Two qubits with YY coupling, and one mode with transverse coupling

With Pauli matrices X, Y, Z and an untruncated oscillator a, in units of a's quantum,
H = 0.25(Z₁ + Z₂) − 0.25Y₁Y₂ + a†a + 0.5X₂(a + a†).
Bound the ground energy E from below, by sums of squares and by constraints on the ground state's moments.

Bounds are rounded outwards (lower ones down, upper ones up). Gaps and percentages come from the printed numbers, unless stated otherwise.

H is real and commutes with Z₁Z₂(−1)^(a†a). A Ritz state with up to 6 quanta gives E ≤ −0.72167339, which is S ≈ 0.163 below the uncoupled level at −0.559. Dropping the square A†A with A = 0.5X₂ + a leaves −0.25 + 0.25(Z₁ + Z₂) − 0.25Y₁Y₂, so E ≥ −0.8091, a gap of 0.54 S.

Any other squares A†A may be dropped too, if what remains acts on the qubits alone. Letting A combine a, a† and qubit operators of the same symmetry gives −0.7318, closing 88% of that gap. Further terms in A, the best pair first, with the runners-up in brackets:
Z₁Z₂a and Z₁Z₂a†: −0.72247, 99% closed (in their place, the pair with Z₂a would reach about −0.72253 and that with Y₁Y₂a −0.72847).

Pruned and rounded, such a certificate is H = R + Σ Qᵢⱼvᵢ†vⱼ, with Q positive semidefinite and given by its lower triangle:
v = (X₁, X₂, iY₁Z₂, iZ₁Y₂, a, a†, Z₁Z₂a, Z₁Z₂a†),
Q = [0.011; −0.027, 0.204; 0.009, −0.035, 0.011; −0.035, 0.141, −0.027, 0.204; 0.011, 0.213, −0.011, 0.037, 0.486; −0.011, 0.037, −0.011, 0.037, 0, 0.014; −0.011, 0.037, 0.011, 0.213, −0.013, 0, 0.486; −0.011, 0.037, −0.011, 0.037, 0, 0.013, 0, 0.014].
Expanding reproduces H's terms with oscillators, here up to adjoints:
X₂a: 0.213 + 0.037 + 0.213 + 0.037 = 0.5
a†a: 0.486 + 0.014 + 0.486 + 0.014 = 1
X₁a: 0.011 − 0.011 + 0.011 − 0.011 = 0
iY₁Z₂a: 0.011 − 0.011 + 0.011 − 0.011 = 0
iZ₁Y₂a: −0.037 + 0.037 − 0.037 + 0.037 = 0
Z₁Z₂a†a: −2·0.013 + 2·0.013 = 0
What remains is R = −0.458 + 0.25(Z₁ + Z₂) + 0.108X₁X₂ − 0.11Y₁Y₂ + 0.274Z₁Z₂, whose lowest eigenvalue gives E ≥ −0.734. This short version closes 86% of the first gap.

Allowing every A that is linear in the oscillator is the same as minimizing ⟨H⟩ over moments of degree 2 with all ⟨A†A⟩ ≥ 0, and gives −0.72213. An eigenstate also has ⟨[H, O]⟩ = 0, which that optimum violates. Of the most violated cases, these four gain most, with shares from unrounded bounds:
[H, iY₁X₂a†a] = 0.5i(Y₁a − Y₁a†) − 0.5Z₂a†a + 0.5(X₁X₂a†a − Y₁Y₂a†a) has the mean −0.014. Imposed alone, it closes 60% of what is left.
[H, X₁X₂a²] = −X₁a − 2X₁X₂a² + 0.5i(X₁Y₂a² + Y₁X₂a²) has the mean 0.035. Imposed alone, it closes 56% of what is left.
[H, iY₁X₂a²] = −iY₁a − 0.5Z₂a² + 0.5(X₁X₂a² − Y₁Y₂a²) − 2iY₁X₂a² has the mean −0.034. Imposed alone, it closes 55% of what is left.
[H, X₁a] = −0.5X₁X₂ − X₁a + 0.5iY₁a + 0.5iZ₁Y₂a has the mean −0.014. Imposed alone, it closes 40% of what is left.
A ground state has ⟨O†[H, O]⟩ ≥ 0 as well, since O cannot lower its energy. One case limits the fourth moment:
O = a²: ⟨X₂a†²a + 2a†²a²⟩ ≤ 0.

In the table O runs over the products whose commutator fits the degree, and ⟨Oᵢ†[H, Oⱼ]⟩ is a positive matrix.
constraints | moments | lower bound | gap/S | time
degree 2: squares | 27 | −0.72213 | 0.0028 | 10 ms
and [H, O] | 27 | −0.721712 | 2.4e-4 | 20 ms
and O†[H, O] | 27 | −0.72167343 | 2.5e-7 | 50 ms
degree 4: squares alone | 65 | −0.72213 | 0.0028 | 50 ms
and O†[H, O] for O = a² | 65 | −0.7216751 | 1.0e-5 | 30 ms
and [H, O] | 65 | −0.72167359 | 1.2e-6 | 40 ms
and O†[H, O] | 65 | −0.72167342 | 1.8e-7 | 0.1 s
Squares of degree 4 alone gain nothing, as their quartic terms cannot cancel. The solver's residuals are bounded with the ground state's ‖aᵏψ‖ ≤ 0.5ᵏ, which follows from taking those powers for O. Maximizing ⟨H⟩ under the last row's constraints gives E ≤ −0.7216734 with no trial state, which beats the Ritz bound that the gaps are taken from.

With ⟨H⟩ held below the Ritz bound, the sixth row encloses these moments of the equal mixture of ground states:
moment | first row's optimum (uncertified) | proved
⟨Z₁⟩ | −0.922 | [−0.9226, −0.9225]
⟨Z₂⟩ | −0.729 | [−0.7279, −0.7278]
⟨Y₁Y₂⟩ | 0.351 | [0.3533, 0.3534]
⟨X₂a⟩ | −0.349 | [−0.3455, −0.3454]
⟨a²⟩ | 0.174 | [0.1727, 0.1728]
⟨a†a⟩ | 0.127 | [0.1247, 0.1248]